A spin-5 Bose gas with collision energies 2, 6, 0, 1, 2, 8: bounds for all particle numbers

N bosons of spin f = 5 share one spatial mode, so each has 11 states. With n_F the number of pairs of total spin F = 0, 2, 4, 6, 8, 10,
H = 2 n₀ + 6 n₂ + n₆ + 2 n₈ + 8 n₁₀.
Bound the ground-state energy E_N for every N, and the energy per pair e = lim 2E_N/N².

Bounds are rounded outwards (lower ones down, upper ones up), and the certificate's constant and x_F terms down. Gaps and percentages come from the printed numbers.

The energy per pair is linear in the fractions x_F of pairs with each F, and any condensate bounds it from above. In one Zeeman state the x_F are squared Clebsch–Gordan coefficients, and the energies are about 8 for |5⟩, 5.158 for |4⟩, 4.178 for |3⟩, 3.560 for |2⟩, 4.370 for |1⟩ and 4.134 for |0⟩. The lowest has x = (0, 0, 35/143, 168/935, 252/1235, 120/323). Among all superpositions of two Zeeman states, the following have the two lowest interior minima. The state √p |5⟩ + √(1 − p) |−2⟩ has at most 8 p² + 3.55992 (1 − p)² + 1.73934 p(1 − p), which is at most 2.823 at p = 0.274. The state √p |3⟩ + √(1 − p) |−3⟩ has at most (6748/1615) p² + (6748/1615) (1 − p)² + 2.9749 p(1 − p), which is at most 2.833 at p = 1/2. Varying all 11 amplitudes gives e ≤ 2.816, with x ≈ (0.003, 0.002, 0.247, 0.297, 0.185, 0.266).

For k = 1, …, 10, the rank-k multipole's square, N + 2 Σ R_k(F) n_F with the 6j symbol R_k(F) = 11{5 5 F; 5 5 k}, isn't negative. So G_k = Σ R_k(F) x_F ≥ −1/(N − 1), which tends to 0. Minimizing over the x_F under such conditions bounds e from below. Start from e ≥ 0 at x₄ = 1, and each time impose the violated one that gains most. Bounds come from the unrounded minima.
1. G₁ = (−30 x₀ − 27 x₂ − 20 x₄ − 9 x₆ + 6 x₈ + 25 x₁₀)/30 is −2/3 there. Imposing G₁ ≥ 0 gives e ≥ 1.538, at x₄ = 3/13 and x₈ = 10/13. In its place, G₄ (which was −0.46) would give 0.627 and G₇ (which was −0.41) would give 0.527.
2. G₂ = (390 x₀ + 277 x₂ + 60 x₄ − 149 x₆ − 174 x₈ + 225 x₁₀)/390 is −4/13 there. Imposing G₂ ≥ 0 gives e ≥ 2.493, at x₄ = 5/13, x₈ = 100/247 and x₁₀ = 4/19. In its place, G₃ (which was −0.19) would give 1.753.
3. G₇ = (−6630 x₀ + 3366 x₂ − 2720 x₄ + 2439 x₆ + 1089 x₈ + 25 x₁₀)/6630 is −0.0905 there. Imposing G₇ ≥ 0 gives e ≥ 2.714, at x₄ = 125/429, x₆ = 40/187, x₈ = 60/247 and x₁₀ = 244/969. In its place, G₄ (which was −0.081) would give 2.530.
4. G₄ = (234 x₀ + 36 x₂ − 107 x₄ + 36 x₆ + 36 x₈ + 36 x₁₀)/234 is −0.0242 there. Imposing G₄ ≥ 0 gives e ≥ 2.728, at x₀ ≈ 0.012, x₄ ≈ 0.269, x₆ ≈ 0.218, x₈ ≈ 0.254 and x₁₀ ≈ 0.247.
All 10 now hold. As Σ x_F = 1,
2 x₀ + 6 x₂ + x₆ + 2 x₈ + 8 x₁₀ ≥ 2.7282 + 3.365 G₁ + 4.105 G₂ + 2.061 G₇ + 0.5928 G₄ + 2.2471 x₂,
so for every N, 2.7282 N(N − 1) − 10.1238 N ≤ 2E_N ≤ 2.816 N(N − 1). This certificate is rounded.

Unrounded, the best condensate has, for k ≤ 8, G₁ ≈ 0.00010, G₂ ≈ 0.00015, G₃ ≈ 0.21, G₄ ≈ 0.0048, G₅ ≈ 0.043, G₆ ≈ 0.080, G₇ ≈ 0.038, G₈ ≈ 0.15. With its energy rounded up to 2.816, the excess of 0.0878 over 2.7282 comes from the certificate's terms (multiplier times value in the unrounded state), led by 2.061·0.0377 for G₇ (88%), 2.2471·0.00247 for x₂ (6%) and 0.5928·0.00476 for G₄ (3%). The other 3% is rounding and smaller terms.

Any q of the bosons have at least the q-particle ground energy, so that energy per pair also bounds e. It can be taken for the plain H, or after subtracting the best multiples of the G_k.
q | levels | e ≥, plain | e ≥, with G_k | gap | time
2 | 6 | 0.000 | 2.728 | 9.5% | <1 ms
3 | 18 | 0.484 | 2.728 | 9.5% | 0.1 s
4 | 55 | 0.983 | 2.728 | 9.5% | 0.3 s
6 | 338 | 1.635 | 2.728 | 9.5% | 2 s
Gaps are shares of 247/66 − 2.816, the gain over the mean pair energy. So 2.728 ≤ e ≤ 2.816. With the energy capped at that upper bound, the linear program proves that the optimal condensate has x₀ ≤ 0.088 and a spin per boson, √(30 G₁), of at most 0.89.

At finite N, the bounds on E_N are:
N | ≥ (same certificate) | ≥ (linear program at this N) | ≤ (diagonalization) | ≤ (condensate)
5 | 1.9 | 9.6 | 14.7 | 28.2
6 | 10.5 | 16.1 | 24.6 | 42.3
8 | 35.8 | 39.5 | 56.8 | 78.9
9 | 52.6 | 55.7 | 76.3 | 101.4
12 | 119.3 | 119.4 | 152.0 | 185.9